Ground-space overlaps and the gap of an AKLT chain with biaxial anisotropy

On an infinite chain with the Cartesian spin-1 states |x⟩, |y⟩, |z⟩, Ω has amplitudes ⋯A(s₁)A(s₂)⋯, where
A(x) = [[0,3], [3,0]]
A(y) = [[0,5], [−5,0]]
A(z) = [[6,0], [0,−6]]
In H = Σhᵢ, each h projects 2 adjacent sites on the kernel of their density matrix in Ω. Bound the bulk gap Δ.

All bounds are rounded outwards (lower ones down, upper ones up). Percentages come from the printed bounds.

The entries of A(s₁)A(s₂) give the 2-site states that occur in Ω:
(1,1): 9|xx⟩ − 15|xy⟩ + 15|yx⟩ − 25|yy⟩ + 36|zz⟩
(1,2): −18|xz⟩ − 30|yz⟩ + 18|zx⟩ + 30|zy⟩
(2,1): 18|xz⟩ − 30|yz⟩ − 18|zx⟩ + 30|zy⟩
(2,2): 9|xx⟩ + 15|xy⟩ − 15|yx⟩ − 25|yy⟩ + 36|zz⟩
They span 4 of 9 dimensions. Products of length 2 span all 2×2 matrices and 3 sites have exactly 4 zero-energy states. So on any longer stretch those differ only by their end indices, and Ω is the infinite chain's only one.

Lower bounds. Let εₘ be the least nonzero level of m consecutive terms with open ends. Terms more than 1 apart commute, so their products are ≥ 0, and ‖h‖ ≤ 1. Squaring the block and adding its translates, as Knabe did, then gives Δ ≥ (mεₘ − 1)/(m − 1), which no length below makes positive. Gosset and Mozgunov's weights j(m + 1 − j) on the terms give (28/27)(ε₆ − 3/28) at m = 6. A semidefinite program also finds a γ for which H² − γH splits into positive m-term pieces and positive distant products, so Δ ≥ γ.
m | largest matrix | εₘ ≥ | Gosset–Mozgunov | unknowns in the program | γ | seconds
2 | 7 | 1/2 | none | 6 | none | 0.01
3 | 21 | 0.3152 | 0.0211 | 78 | 0.0361 | 0.05
4 | 61 | 0.2215 | 0.0255 | 780 | 0.04149 | 0.5
5 | 183 | 0.1685 | 0.0280 | 7260 | 0.04212 | 61
6 | 547 | 0.1358 | 0.0297 | – | not run | 0.8

The transfer map E(X) = ΣA(s)XA(s)ᵀ is [[36,34], [34,36]] on X₁₁,X₂₂ and [[−36,−16], [−16,−36]] on X₁₂,X₂₁. From (x + 52)(x + 20)(x − 2)(x − 70) = 0 its top eigenvalue is λ = 70, with left eigenvector L = diag(1, 1) and right R = diag(1, 1). The next in modulus is −52, so the correlation length is 3.36.

Inner products of n-site ground states are entries of Eⁿ, here block by block:
E²: [[2452,2448], [2448,2452]]; [[1552,1152], [1152,1552]]
They fix δ = ‖G_XY G_YZ − G_XYZ‖, where G projects on the zero-energy states of adjacent stretches X, Y, Z. Following Fannes, Nachtergaele and Werner, cover the chain by blocks XY of m terms, s = |X| = |Z| sites apart. Each is at least εₘ(1 − G), and those projectors add up to an operator with gap at least 1 − 2δ. Averaging over the s placements gives Δ ≥ (s/m)εₘ(1 − 2δ):
2+1+2 sites: δ ≤ 0.623, no bound
2+2+2 sites: δ ≤ 0.424, Δ ≥ (2/3)·0.3152·0.152 ≥ 0.0319
3+2+3 sites: δ ≤ 0.484, Δ ≥ (3/4)·0.2215·0.032 ≥ 0.00531
3+3+3 sites: δ ≤ 0.351, Δ ≥ (3/5)·0.1685·0.298 ≥ 0.0301
4+3+4 sites: δ ≤ 0.378, Δ ≥ (4/6)·0.1358·0.244 ≥ 0.0220
Nachtergaele's martingale method instead sorts an excitation by the leftmost site Z at which it leaves the ground space. If YZ has n sites and m terms, X is infinite and δ√n < 1, then Δ ≥ εₘ(1 − δ√n)²/m:
∞+2+1 sites: δ ≤ 0.406, δ√3 ≤ 0.704, Δ ≥ 1/2·0.296²/2 ≥ 0.0219
∞+3+1 sites: δ ≤ 0.289, δ√4 ≤ 0.578, Δ ≥ 0.3152·0.422²/3 ≥ 0.0187
∞+4+1 sites: δ ≤ 0.21, δ√5 ≤ 0.47, Δ ≥ 0.2215·0.53²/4 ≥ 0.0155
∞+5+1 sites: δ ≤ 0.154, δ√6 ≤ 0.378, Δ ≥ 0.1685·0.622²/5 ≥ 0.0130
∞+6+1 sites: δ ≤ 0.114, δ√7 ≤ 0.302, Δ ≥ 0.1358·0.698²/6 ≥ 0.0110

One site has density matrix [[9,0,0], [0,25,0], [0,0,36]]/70. A single mode Σₓe^(ikx)(Oₓ − ⟨O⟩)Ω is orthogonal to Ω, so Δ is at most its energy f/S, where f and S are the Fourier sums over all x of ⟨O₀†HOₓ⟩ and of the connected Cₓ = ⟨O₀†Oₓ⟩. Leaving out each O that repeats a bound:
O | ⟨O⟩ | C₀, C₁, C₂ | f | k | S | Δ ≤
|x⟩⟨x| | 9/70 | 549/4900, 0, 0 | 0.1438 − 0.08032 cos k | 0 | 549/4900 | 0.567
|x⟩⟨y| | 0 | 5/14, −9/196, −9/6860 | 39175/98098 − (7075/49049) cos k | 0 | 125/476 | 34/35
|x⟩⟨z| | 0 | 18/35, −81/1225, 162/8575 | 0.575 − 0.0461 cos k | π | 612/875 | 0.889
|y⟩⟨y| | 5/14 | 45/196, 0, 0 | 0.405 − 0.0541 cos k | 0 | 45/196 | 1.53
|y⟩⟨z| | 0 | 18/35, −9/49, 234/1715 | 0.583 − 0.0543 cos k | π | 68/35 | 0.329
|z⟩⟨x| | 0 | 9/70, −81/1225, 162/8575 | 0.1091 − 0.07602 cos k | π | 549/1750 | 0.591
|z⟩⟨y| | 0 | 5/14, −9/49, 234/1715 | 0.303 − 0.0479 cos k | π | 25/14 | 0.197
|z⟩⟨z| | 18/35 | 306/1225, 0, 0 | 0.436 − 0.0633 cos k | 0 | 306/1225 | 1.50
Optimizing a plane wave of one tensor that replaces the A's on 1, 2, 3, 4, 5 sites (8, 24, 72, 216, 648 parameters, 3 s) gives Δ ≤ 0.04242, 0.04230, 0.04230, 0.04230, 0.04230 at k = π.

So 0.04212 ≤ Δ ≤ 0.04230, a width of 0.43% of the upper bound. Overlapping blocks reach 75% of the upper bound, and the martingale method 52%.